Bound states of a network with nine attractive vertices and four leads

The wires are AB, BC, BD, EG, GI of length 1; AD, GH, HJ of length 2; CF, DE of length 3. Half-infinite leads start at C (three of them) and I. A continuous ψ has the energy ∫ψ′² + Σαψ(vertex)², with α = −3/2 at D and H; α = −1 at A, B, F, I and J; α = −1/2 at E and G; α = 0 at C. Count the levels λ = −κ² below the continuum, and bound them.

Bounds on λ and κ are rounded outwards (lower ones down, upper ones up), and for the supersolution κ coth κℓ is rounded down and κ/sinh κℓ up. Percentages and factors come from the printed bounds, and are rounded up.

For given vertex values, named after the vertices, the least energy is approached with ψ linear on the wires and nearly constant on the leads:

A²/2 + 2B² + 4C²/3 + D²/3 + 5E²/6 − 2F²/3 + 2G² − H²/2 − J²/2 − 2AB − AD − 2BC − 2BD − 2CF/3 − 2DE/3 − 2EG − GH − 2GI − HJ
= −(2/3)(F + C/2)² + (3/2)(C − 2B/3)² − (1/2)(J + H)² + (1/2)(A − 2B − D)² − (2/3)(B + 3D)² + (35/6)(D − 2E/35)² + (57/70)(E − 70G/57)² + (44/57)(G − 57H/88 − 57I/44)² − (57/176)(H + 2I)².

With four negative squares, there are exactly four negative levels. Only nine squares appear, so there is also a bounded solution at exactly zero energy.

Cutting every wire at its midpoint lowers all levels, and forcing ψ = 0 at a vertex's neighbours raises the lowest. Either way, each attractive vertex is left at the centre of a star, whose κ solves one equation.

vertex | cut star | pinned star
A | κ[tanh(κ/2) + tanh(κ)] = 1, κ ≤ 0.888 | unbound: Σ1/ℓ = 3/2 ≥ 1
B | κ[3 tanh(κ/2)] = 1, κ ≤ 0.84 | unbound: Σ1/ℓ = 3 ≥ 1
D | κ[tanh(κ/2) + tanh(κ) + tanh(3κ/2)] = 3/2, κ ≤ 0.8 | unbound: Σ1/ℓ = 11/6 ≥ 3/2
E | κ[tanh(κ/2) + tanh(3κ/2)] = 1/2, κ ≤ 0.538 | unbound: Σ1/ℓ = 4/3 ≥ 1/2
F | κ[tanh(3κ/2)] = 1, κ ≤ 1.082 | κ[coth(3κ)] = 1, κ ≥ 0.994
G | κ[2 tanh(κ/2) + tanh(κ)] = 1/2, κ ≤ 0.514 | unbound: Σ1/ℓ = 5/2 ≥ 1/2
H | κ[2 tanh(κ)] = 3/2, κ ≤ 0.991 | κ[2 coth(2κ)] = 3/2, κ ≥ 0.643
I | κ[1 + tanh(κ/2)] = 1, κ ≤ 0.739 | unbound: Σ1/ℓ = 1 ≥ 1
J | κ[tanh(κ)] = 1, κ ≤ 1.2 | κ[coth(2κ)] = 1, κ ≥ 0.957

So −1.44 ≤ λ₁ ≤ −0.988.

For given vertex values, the least energy plus κ²∫ψ² is a quadratic form. Its matrix Q has the diagonal α + κ×(leads) + Σκ coth κℓ and the off-diagonals −κ/sinh κℓ. At κ = 1.07, (κ coth κℓ, κ/sinh κℓ) is (1.355, 0.832) for ℓ = 1; (1.100, 0.256) for ℓ = 2; (1.073, 0.087) for ℓ = 3. Rounded down and applied to (1, 1, 1, 1, 2, 2, 3, 21, 2, 54), Q gives

A: 1.455×1 − 0.832×1 − 0.256×1 = 0.367
B: 3.065×1 − 0.832×(1 + 1 + 1) = 0.569
C: 5.638×1 − 0.832×1 − 0.087×2 = 4.632
D: 2.028×1 − 0.256×1 − 0.832×1 − 0.087×2 = 0.766
E: 1.928×2 − 0.087×1 − 0.832×3 = 1.273
F: 0.073×2 − 0.087×1 = 0.059
G: 3.310×3 − 0.832×(2 + 2) − 0.256×21 = 1.226
H: 0.700×21 − 0.256×(3 + 54) = 0.108
I: 1.425×2 − 0.832×3 = 0.354
J: 0.100×54 − 0.256×21 = 0.024

Such a positive vector with no negative row (a supersolution) makes Q positive semidefinite, so λ₁ ≥ −1.1449. In general Q has one negative pivot for each level below −κ². Take the pivots from A to J.

At κ = 1.068 they are 1.45, 2.59, 5.36, 1.59, 1.92, 0.070, 2.95, 0.674, 1.18, 0.00047, and at 1.067 the negative one is J's −0.00093, so −1.1407 ≤ λ₁ ≤ −1.1384.
At κ = 0.998 they are 1.35, 2.40, 5.01, 1.33, 1.81, 0.00097, 2.76, 0.543, 1.03, −0.107, and at 0.997 the negative ones are F's −1.2×10⁻⁵ and J's −0.11, so −0.9961 ≤ λ₂ ≤ −0.9940.
At κ = 0.73 they are 0.985, 1.66, 3.60, 0.031, 0.546, −0.342, 1.35, 0.031, −1.62, 0.522, and at 0.729 the negative ones are F's −0.45, H's −0.029 and J's −0.28, so −0.5329 ≤ λ₃ ≤ −0.5314.
At κ = 0.571 they are 0.807, 1.21, 2.68, −1.44, 1.25, −0.402, 1.69, −0.196, 0.410, 0.0018, and at 0.57 the negative ones are D's −1.4, F's −0.40, H's −0.20 and J's −0.0032, so −0.3261 ≤ λ₄ ≤ −0.3249.

Against those upper bounds, κ² of the deepest cut stars overstates the binding energies by at most 27%, 18%, 85% and a factor of 2.5, and the supersolution, with κ set just above the numerical ground state's, overstates the first by at most 0.58%.